# A lower bound for every wave function made of electron pairs in fixed orbitals: 4 electrons in 4 orbitals of AsCl at 1.87 Å

AsCl, with its nuclei 1.87 Å apart along z. We keep 4 electrons in 4 localized RHF/def2-TZVP orbitals, and freeze the other 46. Filled in the mean field: 1 = px(Cl), 2 = σ(As–Cl). Empty: 3 = σ*(As–Cl), 4 = py(As).

H = Σ h_pq E_pq + ½ Σ (pq|rs) (E_pq E_rs − δ_qr E_ps), where E_pq = a†_p↑ a_q↑ + a†_p↓ a_q↓. It is defined by these rounded integrals, in millihartree, with h_pq = h_qp and (pq|rs) = (qp|rs) = (rs|pq). Any others are zero.
h11 = −1930, h22 = −2492, h33 = −1200, h44 = −1171, h23 = 240
(11|11) = 532, (11|22) = 469, (11|33) = 340, (11|44) = 262, (22|22) = 666, (22|33) = 437, (22|44) = 334, (33|33) = 371, (33|44) = 326, (44|44) = 367
(12|12) = 47, (13|13) = 14, (14|14) = 4, (23|23) = 78, (24|24) = 7, (34|34) = 21
(11|23) = −93, (22|23) = −74, (33|23) = −10, (44|23) = 27
(12|13) = −19, (24|34) = 7

Proved bounds are rounded outwards, the gaps between them come from the printed numbers, and a number after “at most” is rounded up. Means, estimates and other approximate numbers below are rounded one at a time, so a list of them can miss its exact total in the last digit, and one that shows as zero may just be small.

Let E be the lowest energy of 4 electrons among states in which each of these orbitals is either empty or doubly occupied (seniority zero). They include perfect pairing, the antisymmetrized geminal power and pair coupled cluster in these orbitals, so a lower bound on E limits the expectation value of H in any of those wave functions.

## Pairs as hard-core bosons

Let b_p = a_p↓ a_p↑ and N_p = b_p†b_p, which is 0 or 1. The b of different orbitals commute, and b_p b_p† = 1 − N_p. On these states
H = Σ_p (2 h_pp + (pp|pp)) N_p + Σ_{p<q} (4 (pp|qq) − 2 K_pq) N_p N_q + Σ_{p<q} K_pq (b_p†b_q + b_q†b_p),
with K_pq = (pq|pq). Count departures from the mean-field state Φ by x_i = 1 − N_i for its filled orbitals and x_a = N_a for its empty ones. Then the first two sums are
D = −5864 + 1546 x1 + 2536 x2 + 895 x3 + 387 x4 + 1782 x1x2 − 1332 x1x3 − 1040 x1x4 − 1592 x2x3 − 1322 x2x4 + 1262 x3x4

## A trial state

Moving a pair from i to a raises D by some Δ. If that were the only excitation, it would have the amplitude −t, with t = K/(Δ/2 + √(Δ²/4 + K²)), and would lower the energy by K t. These are the main ones.

| i → a | K | Δ | t | K t |
| --- | --- | --- | --- | --- |
| 1 → 3 | 14 | 1109 | 0.013 | 0.2 |
| 1 → 4 | 4 | 893 | 0.004 | 0.0 |
| 2 → 3 | 78 | 1839 | 0.042 | 3.3 |
| 2 → 4 | 7 | 1601 | 0.004 | 0.0 |

Tuning the amplitudes numerically for the lowest energy gives
ψ = exp(−0.01 b3†b1 − 0.04 b3†b2) Φ.
Summing exactly over its 3 configurations gives ⟨x⟩ ≈ (0.000, 0.002, 0.002, 0.000). D has the mean −5860.95 and the hops −6.47, both rounded up, so E ≤ −5867.4.

## A nearly linear bound on D

The squares will need a positive multiple of each x, so first get rid of most of D's products. They are large, but they are nearly those of the square of the total charge. With y_i = −x_i and y_a = x_a, the sum Σ y is zero, so we may subtract (Σ λ_p y_p)(Σ y). That takes λ_p + λ_q from the coefficient of each y_p y_q, and λ_p from that of x_p, as x² = x. If every y_p y_q had the same coefficient, taking each λ to be half of it would remove them all. In general we tune the λ numerically for the best final bound, together with the bounds on the products that remain. That tuning allows the square of any combination of the b, or of the b†, and not only the simpler squares in the next section. Tuning the λ, with general squares and nothing rounded, reaches a lower bound of about −5867.5 (computed, not proved). With
λ = (652, 934, 680, 388),
D = −5864 + 894 x1 + 1602 x2 + 215 x3 − x4 + 196 x1x2 + 22 x2x3 + 194 x3x4
Keep each positive product k_ia x_i x_a whose filled and empty orbitals are joined by a hop, and drop the other positive products.
That leaves
D ≥ −5864 + 894 x1 + 1602 x2 + 215 x3 − x4 + 22 x2x3

## Squares that vanish to first order

To first order in its amplitudes, a state like ψ is annihilated by B_i = b_i† + Σ_a t_ia b_a† and by B_a = b_a + Σ_i t_ia b_i. Subtract Σ z_p B_p†B_p from H. Subtract the square of b_i†b_a + t_ia too, with the weight k_ia, which uses up a kept product and costs k_ia t_ia². That removes the hop between i and a exactly if t_ia = K_ia/(z_i + z_a + k_ia). The squares of the B also contain z_p x_p + r_p (1 − x_p), where r_p = Σ_q z_q t_pq², which we round up, and the r are what lowers the bound. A hop c between two filled or two empty orbitals becomes a square when |c| (x_p + x_q) is added, so that is taken from the x too. The z should be as large as all this allows. Subtracting μ Σ y trades the filled orbitals' coefficients against the empty ones'. The numerically tuned value μ = −435 leaves room for
z = (412, 1121, 631, 413)
B1 = b1† + (14/1043) b3† + (4/825) b4†
B2 = b2† + (78/1774) b3† + (7/1534) b4†
B3 = b3 + (14/1043) b1 + (78/1774) b2
B4 = b4 + (4/825) b1 + (7/1534) b2

The squares' cross terms also change the hops between two filled or two empty orbitals, to c = K_pq − Σ_s z_s t_ps t_qs. The table below adds up their unrounded sizes for each orbital, and rounds up. The c are about
46.6 for 1–2, 20.7 for 3–4

| orbital | coefficient of x, with μ | z | r | sizes of its leftover hops | what is left |
| --- | --- | --- | --- | --- | --- |
| 1 | 459 | 412 | 0.13 | 46.7 | 0.43 |
| 2 | 1167 | 1121 | 1.23 | 46.7 | 0.53 |
| 3 | 650 | 631 | 2.25 | 20.8 | 0.45 |
| 4 | 434 | 413 | 0.04 | 20.8 | 0.24 |

No leftover is negative. The terms k t² add up to at most 0.05. Hence E ≥ −5864 − 0.13 − 1.23 − 2.25 − 0.04 − 0.05 = −5867.7.

The lower bound is at most 0.3 below the upper bound. Evaluating each nonnegative part in ψ shows where that slack lies.

| part | slack |
| --- | --- |
| the squares for the filled orbitals | 0.1 |
| the squares for the empty orbitals | 0.0 |
| the squares for the leftover hops | 0.2 |
| the squares of the b_i†b_a + t | 0.0 |
| the products that were dropped or bounded | 0.0 |
| the leftover terms in x, and rounding | 0.0 |

We also tried paying for the hops 1–2 and 3–4 with squares of B_p + B_q, for an estimated gain of up to 0.22. But rounding the new amplitudes left small hops that cost about 0.14, and in all the bound rose by only about 0.06, so we stay with the simpler proof.

## Is the true ground state paired?

Now allow any state, and let E′ be the lowest energy of all. Diagonalizing numerically gives E′ ≈ −5867.50. That is above the proved lower bound on E, so that bound can't settle the question.

## Result

So −5867.7 ≤ E ≤ −5867.4 is proved for this Hamiltonian. The window is 0.3 millihartree wide, against the 3.4 by which the upper bound lies below the mean-field determinant. Diagonalizing in floating point gives E ≈ −5867.5, which isn't part of the proof.

# The same method for 4 electrons in 4 orbitals of AsCl at 2.95 Å

AsCl, with its nuclei 2.95 Å apart along z. We keep 4 electrons in 4 localized RHF/def2-TZVP orbitals, and freeze the other 46. Filled in the mean field: 1 = px(Cl), 2 = σ(As–Cl). Empty: 3 = σ*(As–Cl), 4 = py(As).

H = Σ h_pq E_pq + ½ Σ (pq|rs) (E_pq E_rs − δ_qr E_ps), where E_pq = a†_p↑ a_q↑ + a†_p↓ a_q↓. It is defined by these rounded integrals, in millihartree, with h_pq = h_qp and (pq|rs) = (qp|rs) = (rs|pq). Any others are zero.
h11 = −1702, h22 = −1670, h33 = −1085, h44 = −876, h23 = 297
(11|11) = 516, (11|22) = 402, (11|33) = 259, (11|44) = 171, (22|22) = 443, (22|33) = 313, (22|44) = 229, (33|33) = 338, (33|44) = 308, (44|44) = 382
(12|12) = 25, (13|13) = 8, (14|14) = 1, (23|23) = 90, (24|24) = 5, (34|34) = 18
(11|23) = −115, (22|23) = −80, (33|23) = 24, (44|23) = 65
(12|13) = −13, (24|34) = 9

Let E be the lowest energy of 4 electrons among states in which each of these orbitals is either empty or doubly occupied (seniority zero).

## Pairs as hard-core bosons

On these states
H = Σ_p (2 h_pp + (pp|pp)) N_p + Σ_{p<q} (4 (pp|qq) − 2 K_pq) N_p N_q + Σ_{p<q} K_pq (b_p†b_q + b_q†b_p),
with K_pq = (pq|pq). Count departures from the mean-field state Φ by x_i = 1 − N_i for its filled orbitals and x_a = N_a for its empty ones. Then the first two sums are
D = −4227 + 1330 x1 + 1339 x2 + 260 x3 + 218 x4 + 1558 x1x2 − 1020 x1x3 − 682 x1x4 − 1072 x2x3 − 906 x2x4 + 1196 x3x4

## A trial state

| i → a | K | Δ | t | K t |
| --- | --- | --- | --- | --- |
| 1 → 3 | 8 | 570 | 0.014 | 0.1 |
| 1 → 4 | 1 | 866 | 0.001 | 0.0 |
| 2 → 3 | 90 | 527 | 0.166 | 14.9 |
| 2 → 4 | 5 | 651 | 0.008 | 0.0 |

Tuning the amplitudes numerically for the lowest energy gives
ψ = exp(−0.01 b3†b1 − 0.17 b3†b2) Φ.
Summing exactly over its 3 configurations gives ⟨x⟩ ≈ (0.000, 0.028, 0.028, 0.000). D has the mean −4212.1 and the hops −29.8, both rounded up, so E ≤ −4241.9.

## A nearly linear bound on D

With y_i = −x_i and y_a = x_a, the sum Σ y is zero, so we may subtract (Σ λ_p y_p)(Σ y). Tuning the λ, with general squares and nothing rounded, reaches a lower bound of about −4242.0 (computed, not proved). With
λ = (545, 597, 475, 309),
D = −4227 + 785 x1 + 742 x2 − 215 x3 − 91 x4 + 416 x1x2 + 172 x1x4 + 412 x3x4
Keep each positive product k_ia x_i x_a whose filled and empty orbitals are joined by a hop, and drop the other positive products.
That leaves
D ≥ −4227 + 785 x1 + 742 x2 − 215 x3 − 91 x4 + 172 x1x4

## Squares that vanish to first order

Subtract Σ z_p B_p†B_p from H. Subtract the square of b_i†b_a + t_ia too, with the weight k_ia, which uses up a kept product and costs k_ia t_ia². That removes the hop between i and a exactly if t_ia = K_ia/(z_i + z_a + k_ia). The numerically tuned value μ = −475 leaves room for
z = (285, 250, 250, 366)
B1 = b1† + (8/535) b3† + (1/823) b4†
B2 = b2† + (90/500) b3† + (5/616) b4†
B3 = b3 + (8/535) b1 + (90/500) b2
B4 = b4 + (1/823) b1 + (5/616) b2

The squares' cross terms also change the hops between two filled or two empty orbitals, to c = K_pq − Σ_s z_s t_ps t_qs. The table below adds up their unrounded sizes for each orbital, and rounds up. The c are about
24.3 for 1–2, 17.6 for 3–4

| orbital | coefficient of x, with μ | z | r | sizes of its leftover hops | what is left |
| --- | --- | --- | --- | --- | --- |
| 1 | 310 | 285 | 0.06 | 24.4 | 0.66 |
| 2 | 267 | 250 | 8.13 | 24.4 | 0.73 |
| 3 | 260 | 250 | 8.17 | 17.7 | 0.47 |
| 4 | 384 | 366 | 0.02 | 17.7 | 0.32 |

No leftover is negative. The terms k t² add up to at most 0.01. Hence E ≥ −4227 − 0.06 − 8.13 − 8.17 − 0.02 − 0.01 = −4243.39.

The lower bound is at most 1.5 below the upper bound.

| part | slack |
| --- | --- |
| the squares for the filled orbitals | 0.0 |
| the squares for the empty orbitals | 0.1 |
| the squares for the leftover hops | 1.3 |
| the squares of the b_i†b_a + t | 0.0 |
| the products that were dropped or bounded | 0.0 |
| the leftover terms in x, and rounding | 0.1 |

## Putting the other hops to work

A hop K between two filled or two empty orbitals was paid for by the plain square of b_p + b_q or its adjoint, which doesn't vanish on ψ. Use the square of B_p + B_q instead. It pays for part of the main hops as well, and should win back up to about K Σ_s (t_ps + t_qs)².

| hop | K | estimated gain |
| --- | --- | --- |
| 1–2 | 25 | 1.0 |
| 3–4 | 18 | 0.6 |

Do this for 1–2 and 3–4. So subtract Σ Z_pq B_p†B_q, where the matrix Z has z on its diagonal and these K off it, and is positive definite. The amplitudes must now solve Σ_j Z_ij t_ja + Σ_b t_ib Z_ba + k_ia t_ia = K_ia, and r_p = Σ t_pq Z_qs t_sp. With μ = −478, take
z = (306, 270, 270, 386)
B1 = b1† + 0.0066 b3† + 0.0009 b4†
B2 = b2† + 0.1663 b3† + 0.003 b4†
B3 = b3 + 0.0066 b1 + 0.1663 b2
B4 = b4 + 0.0009 b1 + 0.003 b2

The squares' cross terms also change the hops between two filled or two empty orbitals, to c = K_pq − Z_pq − Σ t_ps Z_su t_uq. The table below adds up their unrounded sizes for each orbital, and rounds up. The c are about
−0.3 for 1–2, −0.1 for 3–4

| orbital | coefficient of x, with μ | z | r | sizes of its leftover hops | what is left |
| --- | --- | --- | --- | --- | --- |
| 1 | 307 | 306 | 0.02 | 0.4 | 0.62 |
| 2 | 264 | 270 | 7.49 | 0.4 | 1.09 |
| 3 | 263 | 270 | 7.54 | 0.2 | 0.34 |
| 4 | 387 | 386 | 0.01 | 0.2 | 0.81 |

No leftover is negative. Rounding the amplitudes leaves hops between filled and empty orbitals whose sizes add up to at most 0.1. The terms k t² add up to at most 0.01. Hence E ≥ −4227 − 0.02 − 7.49 − 7.54 − 0.01 − 0.1 − 0.01 = −4242.17.

The lower bound is at most 0.3 below the upper bound.

| part | slack |
| --- | --- |
| the squares for the filled orbitals | 0.0 |
| the squares for the empty orbitals | 0.0 |
| the squares for the leftover hops | 0.0 |
| the squares of the b_i†b_a + t | 0.0 |
| the products that were dropped or bounded | 0.0 |
| the leftover terms in x, and rounding | 0.2 |
| rounding of the total and of the rows above | 0.1 |

## Is the true ground state paired?

Now allow any state, and let E′ be the lowest energy of all. Diagonalizing numerically gives E′ ≈ −4244.27. That is below the lower bound on E, which suggests that the answer is no, but isn't a proof.

H is small enough to diagonalize numerically, so we use the ground state and its energy to choose a short trial state, allowing up to six configurations and 20 determinants in all. For an upper bound, mix these configurations, where |2↑↓0⟩ means a†_1↑ a†_1↓ a†_2↑ a†_3↓ acting on the vacuum, and so on:
φ1 = |2200⟩
φ2 = |2020⟩
φ3 = |2↑↓0⟩ − |2↓↑0⟩
The determinant |2200⟩ has the energy −2·1702 − 2·1670 + 516 + 443 + 4·402 − 2·25 = −4227. By the Slater–Condon rules, the lower triangle of ⟨φi|H + 4227|φj⟩ is
φ1: 0
φ2: 90, 527
φ3: 0, 208, 552
Take ψ′ = 50 φ1 − 10 φ2 + 3 φ3. Then ⟨ψ′|H + 4227|ψ′⟩ = −44812 and ⟨ψ′|ψ′⟩ = 2618, so E′ ≤ −4227 − 44812/2618 ≤ −4244.1.

That is below the bound on E, so every paired wave function in these orbitals misses the true energy by at least 1.9.

## Result

So, rounding outwards, −4242.2 ≤ E ≤ −4241.9 is proved for this Hamiltonian. The window is 0.3 millihartree wide, against the 14.9 by which the upper bound lies below the mean-field determinant. Diagonalizing in floating point gives E ≈ −4242.0, which isn't part of the proof.

# The same method for 4 electrons in 4 orbitals of AsCl at 4.30 Å

AsCl, with its nuclei 4.30 Å apart along z. We keep 4 electrons in 4 localized RHF/def2-TZVP orbitals, and freeze the other 46. Filled in the mean field: 1 = px(Cl), 2 = σ(As–Cl). Empty: 3 = σ*(As–Cl), 4 = py(As).

H = Σ h_pq E_pq + ½ Σ (pq|rs) (E_pq E_rs − δ_qr E_ps), where E_pq = a†_p↑ a_q↑ + a†_p↓ a_q↓. It is defined by these rounded integrals, in millihartree, with h_pq = h_qp and (pq|rs) = (qp|rs) = (rs|pq). Any others are zero.
h11 = −1616, h22 = −1447, h33 = −899, h44 = −694, h23 = 346
(11|11) = 512, (11|22) = 386, (11|33) = 195, (11|44) = 119, (22|22) = 382, (22|33) = 234, (22|44) = 165, (33|33) = 316, (33|44) = 301, (44|44) = 386
(12|12) = 22, (13|13) = 6, (23|23) = 95, (24|24) = 4, (34|34) = 18
(11|23) = −129, (22|23) = −99, (33|23) = 47, (44|23) = 82
(12|13) = −11, (24|34) = 8

Let E be the lowest energy of 4 electrons among states in which each of these orbitals is either empty or doubly occupied (seniority zero).

## Pairs as hard-core bosons

On these states
H = Σ_p (2 h_pp + (pp|pp)) N_p + Σ_{p<q} (4 (pp|qq) − 2 K_pq) N_p N_q + Σ_{p<q} K_pq (b_p†b_q + b_q†b_p),
with K_pq = (pq|pq). Count departures from the mean-field state Φ by x_i = 1 − N_i for its filled orbitals and x_a = N_a for its empty ones. Then the first two sums are
D = −3732 + 1220 x1 + 1012 x2 + 32 x3 + 126 x4 + 1500 x1x2 − 768 x1x3 − 476 x1x4 − 746 x2x3 − 652 x2x4 + 1168 x3x4

## A trial state

| i → a | K | Δ | t | K t |
| --- | --- | --- | --- | --- |
| 1 → 3 | 6 | 484 | 0.012 | 0.1 |
| 2 → 3 | 95 | 298 | 0.292 | 27.7 |
| 2 → 4 | 4 | 486 | 0.008 | 0.0 |

Tuning the amplitudes numerically for the lowest energy gives
ψ = exp(−0.29 b3†b2) Φ.
Summing exactly over its 2 configurations gives ⟨x⟩ ≈ (0.000, 0.078, 0.078, 0.000). D has the mean −3708.88 and the hops −50.82, both rounded up, so E ≤ −3759.7.

## A nearly linear bound on D

With y_i = −x_i and y_a = x_a, the sum Σ y is zero, so we may subtract (Σ λ_p y_p)(Σ y). Tuning the λ, with general squares and nothing rounded, reaches a lower bound of about −3759.7 (computed, not proved). With
λ = (447, 425, 321, 227),
D = −3732 + 773 x1 + 587 x2 − 289 x3 − 101 x4 + 628 x1x2 + 198 x1x4 + 620 x3x4
Drop the positive products.
That leaves
D ≥ −3732 + 773 x1 + 587 x2 − 289 x3 − 101 x4

## Squares that vanish to first order

Subtract Σ z_p B_p†B_p from H. That removes the hop between i and a exactly if t_ia = K_ia/(z_i + z_a). The numerically tuned value μ = −436 leaves room for
z = (315, 144, 144, 317)
B1 = b1† + (6/459) b3†
B2 = b2† + (95/288) b3† + (4/461) b4†
B3 = b3 + (6/459) b1 + (95/288) b2
B4 = b4 + (4/461) b2

The squares' cross terms also change the hops between two filled or two empty orbitals, to c = K_pq − Σ_s z_s t_ps t_qs. The table below adds up their unrounded sizes for each orbital, and rounds up. The c are about
21.4 for 1–2, 17.6 for 3–4

| orbital | coefficient of x, with μ | z | r | sizes of its leftover hops | what is left |
| --- | --- | --- | --- | --- | --- |
| 1 | 337 | 315 | 0.03 | 21.4 | 0.63 |
| 2 | 151 | 144 | 15.7 | 21.4 | 1.3 |
| 3 | 147 | 144 | 15.73 | 17.6 | 1.13 |
| 4 | 335 | 317 | 0.02 | 17.6 | 0.42 |

No leftover is negative. Hence E ≥ −3732 − 0.03 − 15.7 − 15.73 − 0.02 = −3763.48.

The lower bound is at most 3.8 below the upper bound.

| part | slack |
| --- | --- |
| the squares for the filled orbitals | 0.3 |
| the squares for the empty orbitals | 0.3 |
| the squares for the leftover hops | 3.0 |
| the products that were dropped or bounded | 0.0 |
| the leftover terms in x, and rounding | 0.2 |

## Putting the other hops to work

A hop K between two filled or two empty orbitals was paid for by the plain square of b_p + b_q or its adjoint, which doesn't vanish on ψ. Use the square of B_p + B_q instead.

| hop | K | estimated gain |
| --- | --- | --- |
| 1–2 | 22 | 2.6 |
| 3–4 | 18 | 2.1 |

Do this for 1–2 and 3–4. So subtract Σ Z_pq B_p†B_q, where the matrix Z has z on its diagonal and these K off it, and is positive definite. The amplitudes must now solve Σ_j Z_ij t_ja + Σ_b t_ib Z_ba = K_ia, and r_p = Σ t_pq Z_qs t_sp. With μ = −438, take
z = (334, 162, 162, 336)
B1 = b1† − 0.0009 b3† + 0.0001 b4†
B2 = b2† + 0.2934 b3† − 0.0026 b4†
B3 = b3 − 0.0009 b1 + 0.2934 b2
B4 = b4 + 0.0001 b1 − 0.0026 b2

The squares' cross terms also change the hops between two filled or two empty orbitals, to c = K_pq − Z_pq − Σ t_ps Z_su t_uq. The table below adds up their unrounded sizes for each orbital, and rounds up. The c are about
0.0 for 1–2, 0.1 for 3–4

| orbital | coefficient of x, with μ | z | r | sizes of its leftover hops | what is left |
| --- | --- | --- | --- | --- | --- |
| 1 | 335 | 334 | 0.01 | 0.1 | 0.91 |
| 2 | 149 | 162 | 13.93 | 0.1 | 0.83 |
| 3 | 149 | 162 | 13.94 | 0.2 | 0.74 |
| 4 | 337 | 336 | 0.01 | 0.2 | 0.81 |

No leftover is negative. Rounding the amplitudes leaves hops between filled and empty orbitals whose sizes add up to at most 0.04. Hence E ≥ −3732 − 0.01 − 13.93 − 13.94 − 0.01 − 0.04 = −3759.93.

The lower bound is at most 0.3 below the upper bound.

| part | slack |
| --- | --- |
| the squares for the filled orbitals | 0.0 |
| the squares for the empty orbitals | 0.0 |
| the squares for the leftover hops | 0.0 |
| the products that were dropped or bounded | 0.0 |
| the leftover terms in x, and rounding | 0.2 |
| rounding of the total and of the rows above | 0.1 |

## Is the true ground state paired?

Now allow any state, and let E′ be the lowest energy of all. Diagonalizing numerically gives E′ ≈ −3795.98. That is below the lower bound on E, which suggests that the answer is no, but isn't a proof.

H is small enough to diagonalize numerically, so we use the ground state and its energy to choose a short trial state, allowing up to six configurations and 20 determinants in all. For an upper bound, mix these configurations, where |2↑↓0⟩ means a†_1↑ a†_1↓ a†_2↑ a†_3↓ acting on the vacuum, and so on:
φ1 = |2200⟩
φ2 = |2020⟩
φ3 = |2↑↓0⟩ − |2↓↑0⟩
The determinant |2200⟩ has the energy −2·1616 − 2·1447 + 512 + 382 + 4·386 − 2·22 = −3732. By the Slater–Condon rules, the lower triangle of ⟨φi|H + 3732|φj⟩ is
φ1: 0
φ2: 95, 298
φ3: 0, 292, 258
Take ψ′ = 10 φ1 − 7 φ2 + 5 φ3. Then ⟨ψ′|H + 3732|ψ′⟩ = −12688 and ⟨ψ′|ψ′⟩ = 199, so E′ ≤ −3732 − 12688/199 ≤ −3795.7.

That is below the bound on E, so every paired wave function in these orbitals misses the true energy by at least 35.7.

## Result

So, rounding outwards, −3760.0 ≤ E ≤ −3759.7 is proved for this Hamiltonian. The window is 0.3 millihartree wide, against the 27.7 by which the upper bound lies below the mean-field determinant. Diagonalizing in floating point gives E ≈ −3759.7, which isn't part of the proof.

# The same method for two C–H σ bonds and one C–N σ bond of the molecule C1C2NN12

The molecule C₂H₄N₂ (SMILES C1C2NN12, with its heavy atoms numbered from the left). Bond lengths in Å: C1–N4 1.46; C1–H5, C1–H6 1.08. We keep 6 electrons in 6 delocalized RHF/6-31G orbitals, named by their main parts, and freeze the other 24. Filled in the mean field: 1 = σ(C1–N4) + σ(C1–H6) + σ(C1–H5), 2 = σ(C1–N4) − σ(C1–H6) − σ(C1–H5), 3 = σ(C1–H6) − σ(C1–H5). Empty: 4 = σ*(C1–N4), 5 = σ*(C1–H6) + σ*(C1–H5), 6 = σ*(C1–H6) − σ*(C1–H5). Only h_pp and the Coulomb and exchange integrals are kept, as no others matter below.

H = Σ h_pq E_pq + ½ Σ (pq|rs) (E_pq E_rs − δ_qr E_ps), where E_pq = a†_p↑ a_q↑ + a†_p↓ a_q↓. It is defined by these rounded integrals, in units of 10 millihartree, with h_pq = h_qp and (pq|rs) = (qp|rs) = (rs|pq). Any others are zero.
h11 = −321, h22 = −291, h33 = −286, h44 = −226, h55 = −207, h66 = −207
(11|11) = 56, (11|22) = 50, (11|33) = 48, (11|44) = 54, (11|55) = 47, (11|66) = 48, (22|22) = 51, (22|33) = 45, (22|44) = 51, (22|55) = 46, (22|66) = 45, (33|33) = 54, (33|44) = 43, (33|55) = 51, (33|66) = 53, (44|44) = 62, (44|55) = 41, (44|66) = 45, (55|55) = 55, (55|66) = 51, (66|66) = 56
(12|12) = 13, (13|13) = 10, (14|14) = 10, (15|15) = 5, (16|16) = 4, (23|23) = 6, (24|24) = 10, (25|25) = 7, (26|26) = 3, (34|34) = 2, (35|35) = 7, (36|36) = 12, (45|45) = 2, (46|46) = 4, (56|56) = 10

Let E be the lowest energy of 6 electrons among states in which each of these orbitals is either empty or doubly occupied (seniority zero).

## Pairs as hard-core bosons

On these states
H = Σ_p (2 h_pp + (pp|pp)) N_p + Σ_{p<q} (4 (pp|qq) − 2 K_pq) N_p N_q + Σ_{p<q} K_pq (b_p†b_q + b_q†b_p),
with K_pq = (pq|pq). Count departures from the mean-field state Φ by x_i = 1 − N_i for its filled orbitals and x_a = N_a for its empty ones. Then the first two sums are
D = −1121 + 240 x1 + 189 x2 + 178 x3 + 158 x4 + 179 x5 + 188 x6 + 174 x1x2 + 172 x1x3 − 196 x1x4 − 178 x1x5 − 184 x1x6 + 168 x2x3 − 184 x2x4 − 170 x2x5 − 174 x2x6 − 168 x3x4 − 190 x3x5 − 188 x3x6 + 160 x4x5 + 172 x4x6 + 184 x5x6

## A trial state

| i → a | K | Δ | t | K t |
| --- | --- | --- | --- | --- |
| 1 → 4 | 10 | 202 | 0.049 | 0.49 |
| 1 → 5 | 5 | 241 | 0.0207 | 0.10 |
| 1 → 6 | 4 | 244 | 0.0164 | 0.07 |
| 2 → 4 | 10 | 163 | 0.061 | 0.61 |
| 2 → 5 | 7 | 198 | 0.035 | 0.25 |
| 2 → 6 | 3 | 203 | 0.0148 | 0.04 |
| 3 → 4 | 2 | 168 | 0.012 | 0.02 |
| 3 → 5 | 7 | 167 | 0.042 | 0.29 |
| 3 → 6 | 12 | 178 | 0.0671 | 0.81 |

Tuning the amplitudes numerically for the lowest energy gives
ψ = exp(−0.05 b4†b1 − 0.02 b5†b1 − 0.01 b6†b1 − 0.06 b4†b2 − 0.03 b5†b2 − 0.01 b6†b2 − 0.01 b4†b3 − 0.04 b5†b3 − 0.06 b6†b3) Φ.
Summing exactly over its 20 configurations gives ⟨x⟩ ≈ (0.003, 0.005, 0.005, 0.006, 0.003, 0.004). D has the mean −1118.67 and the hops −4.73, both rounded up, so E ≤ −1123.40.

## A nearly linear bound on D

With y_i = −x_i and y_a = x_a, the sum Σ y is zero, so we may subtract (Σ λ_p y_p)(Σ y). Tuning the λ, with general squares and nothing rounded, reaches a lower bound of about −1123.56 (computed, not proved). With
λ = (91, 81, 88, 80, 89, 93),
D = −1121 + 149 x1 + 108 x2 + 90 x3 + 78 x4 + 90 x5 + 95 x6 + 2 x1x2 − 7 x1x3 − 25 x1x4 + 2 x1x5 − x2x3 − 23 x2x4 − 13 x3x5 − 7 x3x6 − 9 x4x5 − x4x6 + 2 x5x6
Keep each positive product k_ia x_i x_a whose filled and empty orbitals are joined by a hop, and drop the other positive products. Bound each negative one by its own x, using x_p (1 − x_q) ≥ 0:
−7 x1x3 ≥ −7 x1, −25 x1x4 ≥ −25 x1, −x2x3 ≥ −x2, −23 x2x4 ≥ −23 x2, −13 x3x5 ≥ −13 x5, −7 x3x6 ≥ −7 x6, −9 x4x5 ≥ −9 x5, −x4x6 ≥ −x6
That leaves
D ≥ −1121 + 117 x1 + 84 x2 + 90 x3 + 78 x4 + 68 x5 + 87 x6 + 2 x1x5

## Squares that vanish to first order

Subtract Σ z_p B_p†B_p from H. Subtract the square of b_i†b_a + t_ia too, with the weight k_ia, which uses up a kept product and costs k_ia t_ia². That removes the hop between i and a exactly if t_ia = K_ia/(z_i + z_a + k_ia). The numerically tuned value μ = −5 leaves room for
z = (90.1, 61.4, 70.3, 78.3, 62.3, 79.2)
B1 = b1† + (10/168.4) b4† + (5/154.4) b5† + (4/169.3) b6†
B2 = b2† + (10/139.7) b4† + (7/123.7) b5† + (3/140.6) b6†
B3 = b3† + (2/148.6) b4† + (7/132.6) b5† + (12/149.5) b6†
B4 = b4 + (10/168.4) b1 + (10/139.7) b2 + (2/148.6) b3
B5 = b5 + (5/154.4) b1 + (7/123.7) b2 + (7/132.6) b3
B6 = b6 + (4/169.3) b1 + (3/140.6) b2 + (12/149.5) b3

The squares' cross terms also change the hops between two filled or two empty orbitals, to c = K_pq − Σ_s z_s t_ps t_qs. The table below adds up their unrounded sizes for each orbital, and rounds up. The c are about
12.51 for 1–2, 9.68 for 1–3, 5.60 for 2–3, 1.53 for 4–5, 3.70 for 4–6, 9.56 for 5–6

| orbital | coefficient of x, with μ | z | r | sizes of its leftover hops | what is left |
| --- | --- | --- | --- | --- | --- |
| 1 | 112 | 90.1 | 0.386 | 22.2 | 0.086 |
| 2 | 79 | 61.4 | 0.637 | 18.12 | 0.117 |
| 3 | 85 | 70.3 | 0.699 | 15.29 | 0.109 |
| 4 | 83 | 78.3 | 0.646 | 5.24 | 0.106 |
| 5 | 73 | 62.3 | 0.488 | 11.09 | 0.098 |
| 6 | 92 | 79.2 | 0.532 | 13.27 | 0.062 |

No leftover is negative. The terms k t² add up to at most 0.003. Hence E ≥ −1121 − 0.386 − 0.637 − 0.699 − 0.646 − 0.488 − 0.532 − 0.003 = −1124.391.

The lower bound is at most 1.00 below the upper bound.

| part | slack |
| --- | --- |
| the squares for the filled orbitals | 0.15 |
| the squares for the empty orbitals | 0.15 |
| the squares for the leftover hops | 0.58 |
| the squares of the b_i†b_a + t | 0.00 |
| the products that were dropped or bounded | 0.11 |
| the leftover terms in x, and rounding | 0.01 |

## Putting the other hops to work

A hop K between two filled or two empty orbitals was paid for by the plain square of b_p + b_q or its adjoint, which doesn't vanish on ψ. Use the square of B_p + B_q instead.

| hop | K | estimated gain |
| --- | --- | --- |
| 1–2 | 13 | 0.35 |
| 1–3 | 10 | 0.23 |
| 2–3 | 6 | 0.18 |
| 4–5 | 2 | 0.06 |
| 4–6 | 4 | 0.10 |
| 5–6 | 10 | 0.27 |

Do this for 1–2, 1–3, 2–3, 4–5, 4–6 and 5–6. So subtract Σ Z_pq B_p†B_q, where the matrix Z has z on its diagonal and these K off it, and is positive definite. The amplitudes must now solve Σ_j Z_ij t_ja + Σ_b t_ib Z_ba + k_ia t_ia = K_ia, and r_p = Σ t_pq Z_qs t_sp. With μ = −8, take
z = (108.6, 75.8, 82, 85.9, 75.6, 94.8)
B1 = b1† + 0.0468 b4† + 0.0207 b5† + 0.0139 b6†
B2 = b2† + 0.0571 b4† + 0.0415 b5† + 0.0105 b6†
B3 = b3† + 0.0051 b4† + 0.0374 b5† + 0.0645 b6†
B4 = b4 + 0.0468 b1 + 0.0571 b2 + 0.0051 b3
B5 = b5 + 0.0207 b1 + 0.0415 b2 + 0.0374 b3
B6 = b6 + 0.0139 b1 + 0.0105 b2 + 0.0645 b3

The squares' cross terms also change the hops between two filled or two empty orbitals, to c = K_pq − Z_pq − Σ t_ps Z_su t_uq. The table below adds up their unrounded sizes for each orbital, and rounds up. The c are about
−0.33 for 1–2, −0.20 for 1–3, −0.26 for 2–3, −0.37 for 4–5, −0.21 for 4–6, −0.31 for 5–6

| orbital | coefficient of x, with μ | z | r | sizes of its leftover hops | what is left |
| --- | --- | --- | --- | --- | --- |
| 1 | 109 | 108.6 | 0.254 | 0.53 | 0.124 |
| 2 | 76 | 75.8 | 0.444 | 0.59 | 0.054 |
| 3 | 82 | 82 | 0.555 | 0.46 | 0.095 |
| 4 | 86 | 85.9 | 0.565 | 0.59 | 0.075 |
| 5 | 76 | 75.6 | 0.349 | 0.69 | 0.059 |
| 6 | 95 | 94.8 | 0.401 | 0.53 | 0.071 |

No leftover is negative. Rounding the amplitudes leaves hops between filled and empty orbitals whose sizes add up to at most 0.026. The terms k t² add up to at most 0.001. Hence E ≥ −1121 − 0.254 − 0.444 − 0.555 − 0.565 − 0.349 − 0.401 − 0.026 − 0.001 = −1123.595.

The lower bound is at most 0.20 below the upper bound.

| part | slack |
| --- | --- |
| the squares for the filled orbitals | 0.02 |
| the squares for the empty orbitals | 0.02 |
| the squares for the leftover hops | 0.00 |
| the squares of the b_i†b_a + t | 0.00 |
| the products that were dropped or bounded | 0.11 |
| the leftover terms in x, and rounding | 0.03 |
| rounding of the total and of the rows above | 0.02 |

## Testing a natural-orbital functional

Piris's functional PNOF7 prescribes the means of x_p x_q and b_p†b_q directly, without a wave function. Pair the orbitals as 2–4 and 3–6, and let φ_p = √(⟨x_p⟩(1 − ⟨x_p⟩)). The two orbitals of a pair are excited together, with ⟨b_i†b_a⟩ = −φ_i. Orbitals of different pairs are excited independently, and yet have ⟨b_p†b_q⟩ = −φ_p φ_q. With ⟨x⟩ = 0.005 and 0.005 for the pairs, which is near its minimum, and 0 for any other orbital, its energy is about −1122.55. That is above the proved bound, so this test doesn't rule these means out. We paired only orbitals whose t in the first table is over 0.05, and more pairs could lower that energy.

## Result

So, rounding outwards, −1123.60 ≤ E ≤ −1123.40 is proved for this Hamiltonian. The window is 0.20 wide (about 2.0 millihartree), against the 2.4 by which the upper bound lies below the mean-field determinant. Diagonalizing in floating point gives E ≈ −1123.43, which isn't part of the proof.